Ground-state phase diagram of the lattice gas on the checkerboard lattice

The infinite checkerboard lattice consists of the integer points (x, y) with x + y odd, with metric R² = x² + y². Only symmetries that also keep the grid of points with x and y both even count. Each site has an occupation n = 0 or 1, and H = Σ V nᵢnⱼ + Σ W nᵢnⱼnₖ − Σ μ nᵢ, counting each pair once, with couplings labelled by symmetry class. W acts on every image of the right triangle (−1,0), (1,0), (0,1) (2 per site).

class | R² | example | pairs per site
1 | 2 | (1,0) to (0,1) | 2
2 | 4 | (−1,0) to (1,0) | 1

Bound the ground-state energy per site, E₀, for all real V₁, V₂, W and μ.

With spatial averages θ = ⟨n⟩, P = ⟨nᵢnⱼ⟩ and T = ⟨nᵢnⱼnₖ⟩, the energy per site is E = −μθ + 2V₁P₁ + V₂P₂ + 2WT. An inequality that holds in every state of a small cluster can be averaged over all the cluster's symmetry images. That makes it a linear constraint on these moments in any configuration, periodic or not. Below, a, b, c, … are the values on a cluster's sites, in order, and brackets give the classes of their pairs.

On the right triangle a (−1,0), b (1,0), c (0,1) [ab in class 2; abc in T], L₁ = ⟨ab(1−c)⟩ = P₂ − T ≥ 0.
On the right triangle a (−1,0), b (1,0), c (0,1) [ac, bc in class 1; abc in T], ⟨ac(1−b) + bc(1−a)⟩ = 2P₁ − 2T, so L₂ = P₁ − T ≥ 0.
On the sites of L₂, L₃ = ⟨c(1−a)(1−b)⟩ = θ − 2P₁ + T ≥ 0.
On (−1,0), (1,0), (0,1) [ac, bc in class 1; ab in 2; abc in T], ⟨a(1−b)(1−c) + b(1−a)(1−c)⟩ = 2θ − 2P₁ − 2P₂ + 2T, so L₄ = θ − P₁ − P₂ + T ≥ 0.
On the sites of L₄, L₅ = ⟨(1−a)(1−b)(1−c)⟩ = 1 − 3θ + 2P₁ + P₂ − T ≥ 0.
On the square a (0,−1), b (−1,0), c (1,0), d (0,1), add these lines, whose means follow the arrows:
  a + b + c + d → 4θ
  −2(ab + ac + bd + cd) → −8P₁
  −2(ad + bc) → −4P₂
  3(abc + abd + acd + bcd) → 12T
Over 2⁴ states the least sum is 0, so L₆ = θ − 2P₁ − P₂ + 3T ≥ 0.
On the sites of L₆, add:
  −4(a + b + c + d) → −16θ
  4(ab + ac + bd + cd) → 16P₁
  4(ad + bc) → 8P₂
  −3(abc + abd + acd + bcd) → −12T
Over 2⁴ states the least sum is −4, so L₇ = 1 − 4θ + 4P₁ + 2P₂ − 3T ≥ 0.

These, with the obvious T ≥ 0, enclose a polytope with 6 vertices. As E is linear, its least value at a vertex bounds E₀ from below.

vertex | k with Lₖ = 0 | θ | P₁ | P₂ | T | E
I | 1, 2, 3, 4, 5, 7 | 1 | 1 | 1 | 1 | 2V₁ + V₂ + 2W − μ
II | 2, 4, 5, 6, 7 | 1/2 | 0 | 1/2 | 0 | (V₂ − μ)/2
III | 1, 2, 3, 4, 6 | 0 | 0 | 0 | 0 | 0
IV | 3, 4, 5, 6 | 3/4 | 1/2 | 1/2 | 1/4 | (4V₁ + 2V₂ + 2W − 3μ)/4
V | 1, 3, 5, 6, 7 | 1/2 | 1/4 | 0 | 0 | (V₁ − μ)/2
VI | 1, 2, 7 | 1/4 | 0 | 0 | 0 | −μ/4

Periodic structures realize these:
I: the full lattice.
II: particles only where x ≡ 0 mod 2 (2-site cell).
III: the empty lattice.
IV: vacancies only at (1,0), with periods (2,2), (2,−2) (4-site √2×√2 cell).
V: particles only where x − y ≡ 1 mod 4 (4-site √2×√2 cell).
VI: particles only at (1,0), with periods (2,2), (2,−2) (4-site √2×√2 cell).

As all 6 are realized, the bound is always exact. A realized vertex is a ground state wherever no adjacent vertex (in brackets) is lower, for example:
IV: 4V₁ + 2V₂ + 6W ≥ μ (I), μ ≥ 4V₁ + 2W (II), 3μ ≥ 4V₁ + 2V₂ + 2W (III), μ ≥ 2V₁ + 2V₂ + 2W (V).
V: 3V₁ + 2V₂ + 4W ≥ μ (I), V₂ ≥ V₁ (II), μ ≥ V₁ (III), 2V₁ + 2V₂ + 2W ≥ μ (IV), μ ≥ 2V₁ (VI).
VI: 8V₁ + 4V₂ + 8W ≥ 3μ (I), 2V₂ ≥ μ (II), μ ≥ 0 (III), 2V₁ ≥ μ (V).

The last table starts from the box in which each moment has its own range, and admits the Lₖ by cluster size. It counts the region's vertices and those that a structure realizes. The searches whose results were kept took 0.04 s, with candidate clusters and inequalities already listed.

inequalities | vertices | realized | relative volume
none | 16 | 2 | 384
up to 3 sites | 6 | 4 | 1.33
up to 4 sites | 6 | 6 | 1.00